Density-matrix bounds for methyldiazene (CH₃NNH) as the C–N2 bond stretches, (8e, 8o)

The model geometry is Cs, with these bond lengths in Å: N1–N2 1.23; C–N2 1.45; N1–H1 1.03; C–H2 1.10; C–H3, C–H4 1.10. Angles: N1–N2–C 113°, H2–C–N2 113°, H3–C–N2 108°, H1–N1–N2 107°. Dihedrals: H3–C–N2–N1 −122°, N1–N2–C–H2 0°, H1–N1–N2–C 180°. From there C–N2 is set to r = 1.2, 1.45, 1.7, 2.1, 2.5, 2.9 and 3.6 Å, the pieces moving rigidly. At each point H is the Coulomb Hamiltonian of 8 electrons in the 8 natural orbitals of a ¹A′ CASSCF/cc-pVDZ solution, with 8 inner orbitals (7 a′, 1 a″) kept full. This finite model is defined by its integrals in double precision, and its lower bounds say nothing about the continuum.

Orbitals at 1.45 Å (Cs labels; main atomic weights):
1 (a′): σ(C–H2); C 2p 36%, H2 1s 31%, C 2s 16%
2 (a′): σ(N1–N2, C–N2); N2 2p 37%, N1 2p 27%, C 2p 16%
3 (a′): σ(N1–N2, C–N2); N2 2p 48%, C 2p 26%
4 (a″): π(N1–N2); N1 2p 51%, N2 2p 47%
5 (a″): π*(N1–N2); N2 2p 50%, N1 2p 48%
6 (a′): σ*(N1–N2, C–N2); N2 2s 24%, N2 2p 20%, N1 2p 20%
7 (a′): σ*(N–N, C–N, C–H); N2 2p 34%, C 2s 15%, C 2p 15%
8 (a′): σ*(C–H2); C 2p 42%, H2 1s 40%

E(r) is H's lowest singlet eigenvalue, in millihartree (mEh) from −149.044 hartree. The correlation energy will mean its depth below the restricted Hartree–Fock solution of H that is reached from Φ, the closed-shell determinant of these orbitals with most weight in that state. How do the lower bounds hold up along this path, and do MP2 or coupled cluster fall below them?

Energy bounds are rounded outwards (lower ones down, upper ones up), and MP2, CCSD and CCSD(T) energies towards E. The bounds' gaps, and the percentages that follow, come from the printed numbers.

⟨H⟩ is linear in the one- and two-electron density matrices (the moments), so its minimum under conditions that every state obeys is a lower bound, here certified in interval arithmetic. The minimizing moments are called the optimum. With annihilators a, occupations n = a†a and their total N, ⟨B†B⟩ ≥ 0 for any linear combination B of monomials aa (D), a†a† (Q) or a†a (G). For aaa (T1) or a†aa (T2), the three-electron terms cancel in ⟨B†B + BB†⟩ ≥ 0. The moments are spin-invariant, and obey the sum rules ⟨X(N − 8)⟩ = ⟨XS_z⟩ = 0 for X = 1 or a†a.

Full CI gives the trial state Ψ (¹A′), which is numerically exact, so the gaps below are the lower bounds' own slack.
r | natural occupations | weight of Φ | correlation energy | E ≤
1.2 Å | 1.99 1.98 1.98 1.93 0.07 0.02 0.02 0.01 | 0.94 | 113 | −47.003
1.45 Å | 1.98 1.98 1.98 1.92 0.08 0.02 0.02 0.02 | 0.93 | 123 | −123.809
1.7 Å | 1.98 1.98 1.95 1.92 0.08 0.05 0.02 0.02 | 0.92 | 135 | −109.452
2.1 Å | 1.98 1.98 1.92 1.83 0.17 0.08 0.02 0.02 | 0.86 | 161 | −64.308
2.5 Å | 1.98 1.98 1.91 1.60 0.40 0.09 0.02 0.02 | 0.75 | 199 | −39.657
2.9 Å | 1.98 1.98 1.91 1.36 0.64 0.09 0.02 0.02 | 0.64 | 240 | −30.708
3.6 Å | 1.98 1.98 1.91 1.13 0.87 0.09 0.02 0.02 | 0.53 | 293 | −27.039

Lower bounds, with each gap as a share of the correlation energy:
r | DQ | DQG | DQG+T1 | DQG+T1+T2
1.2 Å | −458 (364%) | −54.57 (6.7%) | −49.51 (2.2%) | −47.280 (0.25%)
1.45 Å | −666 (441%) | −131.87 (6.6%) | −126.32 (2.0%) | −124.159 (0.28%)
1.7 Å | −934 (611%) | −117.96 (6.3%) | −112.16 (2.0%) | −109.914 (0.34%)
2.1 Å | −1161 (681%) | −73.40 (5.6%) | −67.35 (1.9%) | −64.860 (0.34%)
2.5 Å | −1265 (616%) | −48.76 (4.6%) | −42.42 (1.4%) | −40.128 (0.24%)
2.9 Å | −1350 (550%) | −39.52 (3.7%) | −33.04 (0.97%) | −31.079 (0.15%)
3.6 Å | −1484 (497%) | −35.24 (2.8%) | −28.928 (0.64%) | −27.358 (0.11%)
mean seconds | 0.3 | 0.5 | 1 | 6.6

Next is the DQG optimum, uncertified. An eigenvalue is the least value of a condition's mean square over B with coefficients of norm 1 (– if above −10⁻⁵).
r | DQG gap | largest difference from Ψ's occupations | T1 eigenvalue | T2 eigenvalue | gap closed by T1
1.2 Å | 7.567 | 0.0080 | −0.0032 | −0.0049 | 67%
1.45 Å | 8.061 | 0.0089 | −0.0043 | −0.0068 | 69%
1.7 Å | 8.508 | 0.010 | −0.0067 | −0.010 | 68%
2.1 Å | 9.092 | 0.012 | −0.0096 | −0.016 | 67%
2.5 Å | 9.103 | 0.015 | −0.015 | −0.024 | 70%
2.9 Å | 8.812 | 0.016 | −0.017 | −0.029 | 74%
3.6 Å | 8.201 | 0.016 | −0.018 | −0.031 | 77%

At 1.45 Å, Ψ has the leading weights |22220000⟩ 0.931, |22202000⟩ 0.030, |21211100⟩ 0.0059 (digits are occupations of that point's natural orbitals, in order). The DQG optimum violates T2, for example on orbitals 1 [σ(C–H2)], 2, 3 [σ(N1–N2, C–N2)], 6 [σ*(N1–N2, C–N2)], 7 [σ*(N–N, C–N, C–H)] and 8 [σ*(C–H2)]. Take B₁ = a†₃↓a₇↑a₂↑, B₂ = a†₃↓a₈↑a₁↑ and B₃ = a†₃↓a₆↑a₃↑ (braces are anticommutators).
rounded mean of | Ψ | DQG
{B₁†, B₁} = n₂↑(1−n₃↓)n₇↑ + (1−n₂↑)n₃↓(1−n₇↑) = n₃↓ − n₂↑n₃↓ + n₂↑n₇↑ − n₃↓n₇↑ | 0.0108 | 0.0108
{B₂†, B₂} = n₁↑(1−n₃↓)n₈↑ + (1−n₁↑)n₃↓(1−n₈↑) | 0.0052 | 0.0076
{B₃†, B₃} = n₃↑(1−n₃↓)n₆↑ + (1−n₃↑)n₃↓(1−n₆↑) | 0.0071 | 0.0039
{B₁†, B₂} = [(1−n₃↓) + n₃↓]a†₂↑a†₇↑a₈↑a₁↑ = a†₂↑a†₇↑a₈↑a₁↑ | 0.0023 | 0.0021
{B₁†, B₃} = [(1−n₃↓) + n₃↓]a†₂↑a†₇↑a₆↑a₃↑ = a†₂↑a†₇↑a₆↑a₃↑ | 0.0063 | 0.0067
{B₂†, B₃} = [(1−n₃↓) + n₃↓]a†₁↑a†₈↑a₆↑a₃↑ = a†₁↑a†₈↑a₆↑a₃↑ | −0.0019 | −0.0020
For B = B₁ − B₂ − 2B₃, the last column gives ⟨B†B + BB†⟩ = 0.0108 + 0.0076 + 4×0.0039 − 2×0.0021 − 4×0.0067 − 4×0.0020 = −0.0050, against 0.0070 in Ψ. Alone, this 3×3 block gives E ≥ −131.76, closing 1.4% of the gap.

That optimum also violates T1, for example on orbitals 3 [σ(N1–N2, C–N2)], 7 [σ*(N–N, C–N, C–H)] and 8 [σ*(C–H2)]. Take B₁ = a₈↓a₈↑a₃↑ and B₂ = a₈↓a₇↑a₃↑.
rounded mean of | Ψ | DQG
{B₁†, B₁} = n₃↑n₈↑n₈↓ + (1−n₃↑)(1−n₈↑)(1−n₈↓) = 1 − n₃↑ − n₈↑ − n₈↓ + n₃↑n₈↑ + n₃↑n₈↓ + n₈↑n₈↓ | 0.0126 | 0.0080
{B₂†, B₂} = n₃↑n₇↑n₈↓ + (1−n₃↑)(1−n₇↑)(1−n₈↓) | 0.0054 | 0.0015
{B₁†, B₂} = [n₃↑n₈↓ − (1−n₃↑)(1−n₈↓)]a†₈↑a₇↑ = −(1 − n₃↑ − n₈↓)a†₈↑a₇↑ | −0.0048 | −0.0045
In the last column the cross term's size exceeds the Cauchy–Schwarz limit √(0.0080×0.0015) = 0.0035. For B = B₁ + 2B₂, ⟨B†B + BB†⟩ = 0.0080 + 4×0.0015 − 4×0.0045 = −0.0040, against 0.0150 in Ψ. Alone, this 2×2 block gains next to nothing.

At 2.5 Å, where the DQG gap is largest in mEh, Ψ has the leading weights |22220000⟩ 0.747, |22202000⟩ 0.186, |22020200⟩ 0.027. The DQG optimum violates T1, for example on orbitals 3 [π(N1–N2)], 4 [σ(C–N2)], 5 [σ*(C–N2)] and 6 [π*(N1–N2)]. Take B₁ = a₅↑a₃↓a₃↑ and B₂ = a₆↑a₄↓a₃↑.
rounded mean of | Ψ | DQG
{B₁†, B₁} = n₃↑n₃↓n₅↑ + (1−n₃↑)(1−n₃↓)(1−n₅↑) = 1 − n₃↑ − n₃↓ − n₅↑ + n₃↑n₃↓ + n₃↑n₅↑ + n₃↓n₅↑ | 0.217 | 0.215
{B₂†, B₂} = n₃↑n₄↓n₆↑ + (1−n₃↑)(1−n₄↓)(1−n₆↑) | 0.003 | 0.002
{B₁†, B₂} = [n₃↑ + (1−n₃↑)]a†₃↓a†₅↑a₆↑a₄↓ = a†₃↓a†₅↑a₆↑a₄↓ | −0.022 | −0.047
In the last column the cross term's size exceeds the Cauchy–Schwarz limit √(0.215×0.002) = 0.021. For B = B₁ + 3B₂, ⟨B†B + BB†⟩ = 0.215 + 9×0.002 − 6×0.047 = −0.049, against 0.112 in Ψ. Alone, this 2×2 block gives E ≥ −48.48, closing 3.1% of the gap.

That optimum also violates T2, for example on orbitals 3 [π(N1–N2)], 4 [σ(C–N2)], 5 [σ*(C–N2)] and 6 [π*(N1–N2)]. Take B₁ = a†₅↓a₆↑a₄↓ and B₂ = a†₅↓a₅↑a₃↓.
rounded mean of | Ψ | DQG
{B₁†, B₁} = n₄↓(1−n₅↓)n₆↑ + (1−n₄↓)n₅↓(1−n₆↑) = n₅↓ − n₄↓n₅↓ + n₄↓n₆↑ − n₅↓n₆↑ | 0.223 | 0.214
{B₂†, B₂} = n₃↓n₅↑(1−n₅↓) + (1−n₃↓)(1−n₅↑)n₅↓ | 0.004 | 0.002
{B₁†, B₂} = [(1−n₅↓) + n₅↓]a†₄↓a†₆↑a₅↑a₃↓ = a†₄↓a†₆↑a₅↑a₃↓ | −0.022 | −0.047
In the last column the cross term's size exceeds the Cauchy–Schwarz limit √(0.214×0.002) = 0.021. For B = B₁ + 3B₂, ⟨B†B + BB†⟩ = 0.214 + 9×0.002 − 6×0.047 = −0.050, against 0.127 in Ψ. Alone, this 2×2 block gives E ≥ −48.48, closing 3.1% of the gap.

At 3.6 Å, Ψ has the leading weights |22220000⟩ 0.529, |22202000⟩ 0.404, |22020200⟩ 0.019. The DQG optimum violates T1, for example on orbitals 3 [π(N1–N2)], 4 [σ(C–N2)], 5 [σ*(C–N2)] and 6 [π*(N1–N2)]. Take B₁ = a₆↑a₄↓a₄↑ and B₂ = a₅↑a₄↑a₃↓.
rounded mean of | Ψ | DQG
{B₁†, B₁} = n₄↑n₄↓n₆↑ + (1−n₄↑)(1−n₄↓)(1−n₆↑) = 1 − n₄↑ − n₄↓ − n₆↑ + n₄↑n₄↓ + n₄↑n₆↑ + n₄↓n₆↑ | 0.436 | 0.428
{B₂†, B₂} = n₃↓n₄↑n₅↑ + (1−n₃↓)(1−n₄↑)(1−n₅↑) | 0.004 | 0.001
{B₁†, B₂} = −[n₄↑ + (1−n₄↑)]a†₄↓a†₆↑a₅↑a₃↓ = −a†₄↓a†₆↑a₅↑a₃↓ | −0.032 | −0.066
In the last column the cross term's size exceeds the Cauchy–Schwarz limit √(0.428×0.001) = 0.021. For B = B₁ + 5B₂, ⟨B†B + BB†⟩ = 0.428 + 25×0.001 − 10×0.066 = −0.207, against 0.216 in Ψ. Alone, this 2×2 block, the better of two tried, gives E ≥ −34.95, closing 3.5% of the gap.

MP2, CCSD (iterated from the CISD amplitudes) and CCSD(T) are floating-point values for the same H, on the restricted Hartree–Fock solution that Φ relaxes to. A value below a lower bound is marked with the first rung that shows it. Unmarked values lie above E.
r | HOMO–LUMO gap (hartree) | MP2 | CCSD | CCSD(T)
1.2 Å | 0.76 | −26.7 | −46.35 | −46.54
1.45 Å | 0.76 | −100.9 | −123.06 | −123.27
1.7 Å | 0.76 | −82.8 | −108.57 | −108.83
2.1 Å | 0.57 | −24.7 | −63.28 | −63.63
2.5 Å | 0.38 | 20.1 | −38.69 | −39.18
2.9 Å | 0.28 | 43.8 | −29.93 | −30.621
3.6 Å | 0.19 | 42.6 | −26.58 | −27.68 < DQG+T1+T2
CCSD(T) is below this H's exact energy at 3.6 Å, by at least −27.358 − (−27.68) = 0.322 mEh (0.11% of the correlation energy).

One point's lower bound and another's upper bound enclose E(3.6 Å) − E(1.45 Å), which the trial energies put at 96.77.
conditions | at least | at most | width over that
DQG | −35.24 − (−123.809) = 88.569 | −27.039 − (−131.87) = 104.831 | 17%
DQG+T1 | −28.928 − (−123.809) = 94.881 | −27.039 − (−126.32) = 99.281 | 4.5%
DQG+T1+T2 | −27.358 − (−123.809) = 96.451 | −27.039 − (−124.159) = 97.12 | 0.69%
DQG proves that 1.45 Å is the lowest of these points in this orbital space, whereas DQ cannot rule out 1.2 Å, 1.7 Å, 2.1 Å, 2.5 Å, 2.9 Å or 3.6 Å.